Zero-point energy of ⁶⁹Ga¹³⁰Te from local energies

The ²Σ⁺ state of ⁶⁹Ga¹³⁰Te, not rotating and with electron spin ignored, is modelled in cm⁻¹ on the whole line by

H = −0.8423 d²/dx² + V, V = 17520y² − 500y³ + 500y⁴, y = 1 − e⁻ˣ < 1.

Here x = 1.5(r − 2.435) for a bond length r in Å, and the reduced mass 45.032 u gives the kinetic coefficient K = 0.8423. V was fitted to B3LYP/def2-TZVPP energies from 2.24 to 2.73 Å (rms error 1 cm⁻¹ about its unrounded minimum) and made to keep a single well outside that range; the rounded numbers define H.

Enclose the lowest eigenvalue E₀, and test the spectroscopic formulas for ⁶⁹Ga¹³⁰Te against it. All claims are about this model, not about experiment.

Bounds, including any figure marked "at least", are rounded outwards (lower ones down, upper ones up). Slacks and percentages come from the printed numbers.

Expanding, V = 17520(x² − 1.029x³ + 0.6547x⁴ + …). Perturbation theory then gives levels Y₀₀ + ωₑ(v + ½) − ωₑxₑ(v + ½)², with ωₑ = 2√(0.8423·17520) = 242.9575765, ωₑxₑ = 0.8435863 and Dunham's constant Y₀₀ = 0.0118691.

A Morse curve D(y − η)² has levels (2v + 1)√(KD)(1 − η) − K(v + ½)². With D = 17396.7 and η = 2.5×10⁻⁵, V minus that curve is about −1.087×10⁻⁵ + 0.8698y + 123.3y² − 500y³ + 500y⁴, which is at least −0.002 (lowest at y = −0.003). So

E₀ ≥ √(0.8423·17396.7)·0.999975 − 0.8423/4 − 0.002 ≥ 120.83.

For A = d/dx + W(y), H = K A†A + U with U = V − KW² + K(1 − y)dW/dy, so E₀ ≥ min U. A linear W repeats the Morse comparison. A term wy² in W would cancel the −500y³ at w ≈ −2.06, and keeps U bounded below for |w| < √(500/0.8423) = 24.4. Take

W = −0.51426 + 144.244y − 2.056y²,
U ≈ 121.274 + 0.001549y − 3.491y² − 0.4055y³ + 496.4y⁴.

U has minima 121.2678 at y = −0.059 and 121.2678 at y = 0.059, so E₀ ≥ 121.267. That removes 97% of the Morse bound's slack. It is still 0.013 under the best upper bound below, 121.2797082. In an uncertified grid solution the discarded K⟨A†A⟩ accounts for under 10⁻⁵ cm⁻¹, and the rest is the mean of U above the bound.

From above, take φ = exp(−143.78x − 144.3e⁻ˣ). Integrating by parts, 288.6⟨yⁿ⁺¹⟩ = (1.04 − n)⟨yⁿ⟩ + n⟨yⁿ⁻¹⟩, so ⟨y⟩ = 0.003604, ⟨y²⟩ = 0.00346550292, ⟨y³⟩ = 1.3445×10⁻⁵ and ⟨y⁴⟩ = 3.59326×10⁻⁵. The kinetic energy is 0.8423·143.78/2, and

E₀ ≤ ⟨H⟩ ≈ 60.5529470 + 60.7156112 − 0.0067227 + 0.0179663, at most 121.279802.

The local energy Hφ/φ ≈ 121.316 + 4.862y − 18.78y² − 500y³ + 500y⁴ has variance σ² = 0.067459. Also V ≥ 17390y², which puts E₁ above 361.1. Temple's inequality, E₀ ≥ ⟨H⟩ − σ²/(E₁ − ⟨H⟩), then lowers ⟨H⟩ by 0.067459/(361.1 − 121.279802) ≈ 0.0002813, to E₀ ≥ 121.279520.

Now multiply φ by a polynomial F(y). Any positive ψ gives Barta's bound E₀ ≥ min Hψ/ψ, which is the factorization with W = −ψ′/ψ; a linear program chooses F for it. Temple's bound uses the F of lowest energy (Ritz's). Each slack is the distance below 121.2797082, relative to the anharmonic shift |E₀ − ωₑ/2| = 0.199.

degree ≤ | Barta | slack | Temple | slack | Ritz (upper) | time
0 | 61.42 | 30100% | 121.279520 | 0.095% | 121.279802 | 300 ms
2 | 107.16 | 7100% | 121.27951 | 0.10% | 121.279800 | 300 ms
4 | 107.39 | 6980% | 121.2797081 | 5.0×10⁻⁵% | 121.2797082 | 500 ms
6 | none better | – | 121.2797081 | 5.0×10⁻⁵% | 121.2797082 | 700 ms
8 | none better | – | 121.2797081 | 5.0×10⁻⁵% | 121.2797082 | 1.5 s

As x → ∞ (y → 1) the local energy tends to V(1) − Kp² = 17520 − 0.8423·143.78² = 107.39456068 for every F that is positive at y = 1, because φ decays faster than the true state. No Barta bound of this form can pass that value.

No Barta bound in the table passes Temple's for φ alone. For ⁶⁹Ga¹³⁰Te the best enclosure is 121.2797081 ≤ E₀ ≤ 121.2797082 cm⁻¹. Hence ωₑ/2 = 121.479 is too high by at least 0.19, ωₑ/2 − ωₑxₑ/4 = 121.2679 is too low by at least 0.011 and ωₑ/2 − ωₑxₑ/4 + Y₀₀ = 121.2797608 is too high by at least 5.2×10⁻⁵.

Gaps and ratios use the printed bounds unless stated. Intermediate decimals and uncertified values are each rounded from full precision. The final lower bound is the table's at degree 4, and the worked certificates are lower rungs.